Anticommuting sets for the XY model in a field on an open chain of three sites

Each site has a spin ½ with Pauli matrices X, Y, Z, and a string is a product of these. Enclose the lowest eigenvalue E₀ of
  (a) H = −2X₁X₂ − 2X₂X₃ + 2Y₁Y₂ + 2Y₂Y₃ − Z₁ − 5Z₂ − Z₃
  (b) H = −2X₁X₂ − 2X₂X₃ − 3Y₁Y₂ − 3Y₂Y₃ − 2Z₁ − 2Z₂ − 2Z₃
  (c) H = X₁X₂ + 2X₂X₃ + 3Y₁Y₂ + Y₂Y₃ − 5Z₁ − 5Z₂ − Z₃

Bounds are rounded outwards (lower ones down, upper ones up). Percentages come from the rounded numbers as printed.

(a) Giving each term its own lowest eigenvalue, E₀ ≥ −15. These terms anticommute:
  X₁X₂ with Y₂Y₃, Z₁, Z₂
  X₂X₃ with Y₁Y₂, Z₂, Z₃
  Y₁Y₂ with Z₁, Z₂
  Y₂Y₃ with Z₂, Z₃
A sum Σ aP of mutually anticommuting strings squares to Σ a², so it is at least −√(Σ a²). Splitting the terms into such groups,
  −Z₁ − 2X₁X₂ ≥ −√(1 + 4) = −√5
  −5Z₂ + 2Y₁Y₂ − 2X₂X₃ ≥ −√(25 + 4 + 4) = −√33
  −Z₃ + 2Y₂Y₃ ≥ −√(1 + 4) = −√5
and E₀ ≥ −2√5 − √33 ≥ −10.2167.

Putting a = ⟨P⟩ gives Σ⟨P⟩² ≤ 1 on any such set. These inequalities can be added with weights, even where the sets overlap. The weighted sets
  2 × {X₁X₂, Z₁}
  7 × {X₂X₃, Y₁Y₂, Z₂}
  5 × {X₁X₂, Y₂Y₃, Z₂}
  2 × {Y₂Y₃, Z₃}
add up to 7⟨X₁X₂⟩² + 7⟨X₂X₃⟩² + 7⟨Y₁Y₂⟩² + 7⟨Y₂Y₃⟩² + 2⟨Z₁⟩² + 12⟨Z₂⟩² + 2⟨Z₃⟩² ≤ 16. By Cauchy–Schwarz, with each squared coupling divided by its coefficient in that sum,
  ⟨H⟩² ≤ 16·(4/7 + 4/7 + 4/7 + 4/7 + 1/2 + 25/12 + 1/2) = 1804/21,
so E₀ ≥ −9.2685.

For an upper bound, take the state (unnormalized, with Z = 1 on ↑):
  7|↑↑↑⟩ + 2|↑↓↓⟩ + 2|↓↓↑⟩ on sites 1, 2 and 3, with ⟨Z₁⟩ = ⟨Z₃⟩ = 49/57, ⟨Z₂⟩ = 41/57, ⟨X₁X₂⟩ = ⟨X₂X₃⟩ = 28/57, ⟨Y₁Y₂⟩ = ⟨Y₂Y₃⟩ = −28/57
This gives ⟨H⟩ = −2·(28/57) − 2·(28/57) + 2·(−28/57) + 2·(−28/57) − 49/57 − 5·(41/57) − 49/57 = −527/57 ≤ −9.2456.

Hence −9.2685 ≤ E₀ ≤ −9.2456, a gap of 0.25% of the trial energy's depth below the spectrum's mean (at 0). Numerically (uncertified) E₀ ≈ −9.2462, so the lower bound has 97% of the slack.

(b) Term by term, E₀ ≥ −16. Grouping the terms,
  −2Z₁ − 2X₁X₂ ≥ −√(4 + 4) = −2√2
  −2Z₂ − 3Y₁Y₂ − 2X₂X₃ ≥ −√(4 + 9 + 4) = −√17
  −2Z₃ − 3Y₂Y₃ ≥ −√(4 + 9) = −√13
and E₀ ≥ −2√2 − √13 − √17 ≥ −10.5571.

The weighted sets
  2 × {X₁X₂, Z₁}
  3 × {Y₁Y₂, Z₁}
  6 × {X₂X₃, Y₁Y₂, Z₂}
  4 × {X₁X₂, Y₂Y₃, Z₂}
  5 × {Y₂Y₃, Z₃}
add up to 6⟨X₁X₂⟩² + 6⟨X₂X₃⟩² + 9⟨Y₁Y₂⟩² + 9⟨Y₂Y₃⟩² + 5⟨Z₁⟩² + 10⟨Z₂⟩² + 5⟨Z₃⟩² ≤ 20. By Cauchy–Schwarz,
  ⟨H⟩² ≤ 20·(4/6 + 4/6 + 9/9 + 9/9 + 4/5 + 4/10 + 4/5) = 320/3,
so E₀ ≥ −8√15/3 ≥ −10.3280.

For an upper bound, take the state:
  5|↑↑↓⟩ + 7|↑↓↑⟩ + 5|↓↑↑⟩ − |↓↓↓⟩ on sites 1, 2 and 3, with ⟨Z₁⟩ = ⟨Z₃⟩ = 12/25, ⟨Z₂⟩ = 0, ⟨X₁X₂⟩ = ⟨X₂X₃⟩ = 3/5, ⟨Y₁Y₂⟩ = ⟨Y₂Y₃⟩ = 4/5
This gives ⟨H⟩ = −2·(3/5) − 2·(3/5) − 3·(4/5) − 3·(4/5) − 2·(12/25) − 2·(12/25) = −9.12.

Hence −10.3280 ≤ E₀ ≤ −9.12, a gap of 13% of the trial energy's depth below the spectrum's mean (at 0). Numerically E₀ ≈ −9.1374, so the lower bound has 99% of the slack. In the numerical ground state the sets have Σ⟨P⟩² ≈ 0.65, 0.83, 1.00, 1.00, 0.83. Equality in the bound would need, among other things, ⟨Z₂⟩ ≈ 0.39, ⟨Z₁⟩ ≈ 0.77 and ⟨Z₃⟩ ≈ 0.77, where that state has 0.005, 0.49 and 0.49.

(c) Term by term, E₀ ≥ −18. Grouping the terms,
  −5Z₁ + X₁X₂ ≥ −√(25 + 1) = −√26
  −5Z₂ + 3Y₁Y₂ + 2X₂X₃ ≥ −√(25 + 9 + 4) = −√38
  −Z₃ + Y₂Y₃ ≥ −√(1 + 1) = −√2
and E₀ ≥ −√2 − √26 − √38 ≥ −12.6777.

The weighted sets
  3 × {X₁X₂, Z₁}
  6 × {Y₁Y₂, Z₁}
  8 × {X₂X₃, Y₁Y₂, Z₂}
  2 × {X₁X₂, Y₂Y₃, Z₂}
  2 × {Y₂Y₃, Z₃}
add up to 5⟨X₁X₂⟩² + 8⟨X₂X₃⟩² + 14⟨Y₁Y₂⟩² + 4⟨Y₂Y₃⟩² + 9⟨Z₁⟩² + 10⟨Z₂⟩² + 2⟨Z₃⟩² ≤ 21. By Cauchy–Schwarz,
  ⟨H⟩² ≤ 21·(1/5 + 4/8 + 9/14 + 1/4 + 25/9 + 25/10 + 1/2) = 9287/60,
so E₀ ≥ −12.4412.

For an upper bound, take the state:
  7|↑↑↑⟩ − |↑↓↓⟩ + |↓↓↑⟩ on sites 1, 2 and 3, with ⟨Z₁⟩ = ⟨Z₃⟩ = 49/51, ⟨Z₂⟩ = 47/51, ⟨X₁X₂⟩ = ⟨Y₂Y₃⟩ = 14/51, ⟨Y₁Y₂⟩ = ⟨X₂X₃⟩ = −14/51
This gives ⟨H⟩ = 14/51 + 2·(−14/51) + 3·(−14/51) + 14/51 − 5·(49/51) − 5·(47/51) − 49/51 = −571/51 ≤ −11.1960.

Hence −12.4412 ≤ E₀ ≤ −11.1960, a gap of 11% of the trial energy's depth below the spectrum's mean (at 0). Numerically E₀ ≈ −11.2788, so the lower bound has 93% of the slack. In the ground state the sets have Σ⟨P⟩² ≈ 1.00, 1.00, 1.00, 1.00, 1.00. Equality in the bound would need, among other things, ⟨Y₂Y₃⟩ ≈ −0.42, ⟨X₁X₂⟩ ≈ −0.34 and ⟨X₂X₃⟩ ≈ −0.42, where that state has 0.16, 0.19 and −0.16.